Landau levels with both Rashba and Dresselhaus coupling

An electron in the continuum plane has H = ½π² + (σ_xπ_y − σ_yπ_x) + 0.8(σ_xπ_x − σ_yπ_y), with π = p + (−y, x) for a field B = 2, Pauli matrices σ and ħ = m = e = 1. With n the Landau index, the parity (−1)ⁿσ_z is conserved. Enclose E, the lowest Landau level of parity +1.

Bounds, including intermediate ones, are rounded outwards (lower ones down, upper ones up). Relative gaps and percentages come from the printed numbers.

The state (n, σ_z) has energy 2(n + ½). The Rashba term joins (n, ↑) to (n + 1, ↓), with the squared element 2·2·1²(n + 1) = 4(n + 1). The Dresselhaus term joins (n, ↓) to (n + 1, ↑), with 2.56(n + 1). The sector is a chain with energies aᵢ and bonds bᵢ from i to i + 1:
i | n, spin | aᵢ | bᵢ²
0 | 0, ↑ | 1 | 4
1 | 1, ↓ | 3 | 5.12
2 | 2, ↑ | 5 | 12
3 | 3, ↓ | 7 | 10.24
4 | 4, ↑ | 9 | 20
5 | 5, ↓ | 11 | 15.36
6 | 6, ↑ | 13 | 28
7 | 7, ↓ | 15 | 20.48
8 | 8, ↑ | 17 | 36
9 | 9, ↓ | 19 | 25.6

Completing the square on the lowering operator leaves 1 − 2 = −1 for ↑ and 1 − 1.28 = −0.28 for ↓, so H ≥ −1.

Cutting the chain gives upper bounds. For lower bounds, Cauchy–Schwarz trades each bond b of the tail for shifts −w and −b²/w of its two sites. If the tail then stays above ε, there are at most as many levels below ε as negative pivots dᵢ = aᵢ − ε − bᵢ²/dᵢ₊₁.

Keep 4 sites, with w alternating between 1.4 and 2 from b₃ on. Site 4 becomes 9 − 2 − 10.24/1.4 ≥ −0.315, and site 5 becomes 11 − 1.4 − 20/2 ≥ −0.400. Every two sites these rise by 0.34 and 0. At ε = −0.701:
  d₃ = 7.701 − 1.4 ≈ 6.301
  d₂ = 5.701 − 12/6.301 ≈ 3.7965
  d₁ = 3.701 − 5.12/3.7965 ≈ 2.3524
  d₀ = 1.701 − 4/2.3524 ≈ 0.00061
With no negative pivots, E ≥ −0.701. The plain cut at ε = −0.660 has
  d₃ = 7.66
  d₂ = 5.66 − 12/7.66 ≈ 4.09342
  d₁ = 3.66 − 5.12/4.09342 ≈ 2.409212
  d₀ = 1.66 − 4/2.409212 ≈ −0.00029
With one negative pivot, E ≤ −0.660.

Keep 8 sites, with w alternating between 1.4 and 2 from b₇ on. Site 8 becomes 17 − 2 − 20.48/1.4 ≥ 0.371428, and site 9 becomes 19 − 1.4 − 36/2 ≥ −0.400000. Every two sites these rise by 0.34 and 0. At ε = −0.697642:
  d₇ = 15.697642 − 1.4 ≈ 14.29764
  d₆ = 13.697642 − 28/14.29764 ≈ 11.739277
  d₅ = 11.697642 − 15.36/11.739277 ≈ 10.3892139
  d₄ = 9.697642 − 20/10.3892139 ≈ 7.7725685
  d₃ = 7.697642 − 10.24/7.7725685 ≈ 6.3801882
  d₂ = 5.697642 − 12/6.3801882 ≈ 3.8168197
  d₁ = 3.697642 − 5.12/3.8168197 ≈ 2.3562111
  d₀ = 1.697642 − 4/2.3562111 ≈ 0.0000012
With no negative pivots, E ≥ −0.697642. The plain cut at ε = −0.697619 has
  d₇ = 15.697619
  d₆ = 13.697619 − 28/15.69762 ≈ 11.913909
  d₅ = 11.697619 − 15.36/11.913909 ≈ 10.4083696
  d₄ = 9.697619 − 20/10.4083696 ≈ 7.77608847
  d₃ = 7.697619 − 10.24/7.77608847 ≈ 6.38076155
  d₂ = 5.697619 − 12/6.38076155 ≈ 3.8169657
  d₁ = 3.697619 − 5.12/3.8169657 ≈ 2.3562394
  d₀ = 1.697619 − 4/2.3562394 ≈ −0.0000014
With one negative pivot, E ≤ −0.697619.

In exact arithmetic, with gaps relative to the cyclotron energy 2:
sites | first w | lower | upper | relative gap | seconds
1 | 2 | −1.1 | 1.1 | 1.1 | 0.03
2 | 1.4 | −0.73 | −0.23 | 0.25 | 0.03
3 | 2 | −0.72 | −0.53 | 0.095 | 0.03
4 | 1.4 | −0.701 | −0.660 | 0.021 | 0.03
5 | 2 | −0.6982 | −0.6886 | 0.0048 | 0.04
6 | 1.4 | −0.6978 | −0.6963 | 7.5e-4 | 0.03
8 | 1.4 | −0.697642 | −0.697619 | 1.2e-5 | 0.04
10 | 1.3 | −0.69763971 | −0.69763952 | 9.5e-8 | 0.04

The eigenstate's weights on sites 0 to 7 are about 0.4846, 0.3491, 0.1227, 0.0362, 0.0061, 0.0011, 1.3e-4 and 1.7e-5 (uncertified). They give ⟨σ_z⟩ ≈ 0.227. Second-order perturbation theory from site 0 gives 1 − 4/2 ≈ −1.000, which is below the best lower bound by 15% of 2.

The first three levels of each parity:
parity | level | lower | upper
+1 | 1 | −0.69764 | −0.69763
+1 | 2 | 1.34464 | 1.34465
+1 | 3 | 3.55459 | 3.55460
−1 | 1 | −0.55597 | −0.55596
−1 | 2 | 1.38009 | 1.38010
−1 | 3 | 3.17274 | 3.17275
The ground level has parity +1, and the first gap lies between 0.14166 and 0.14168.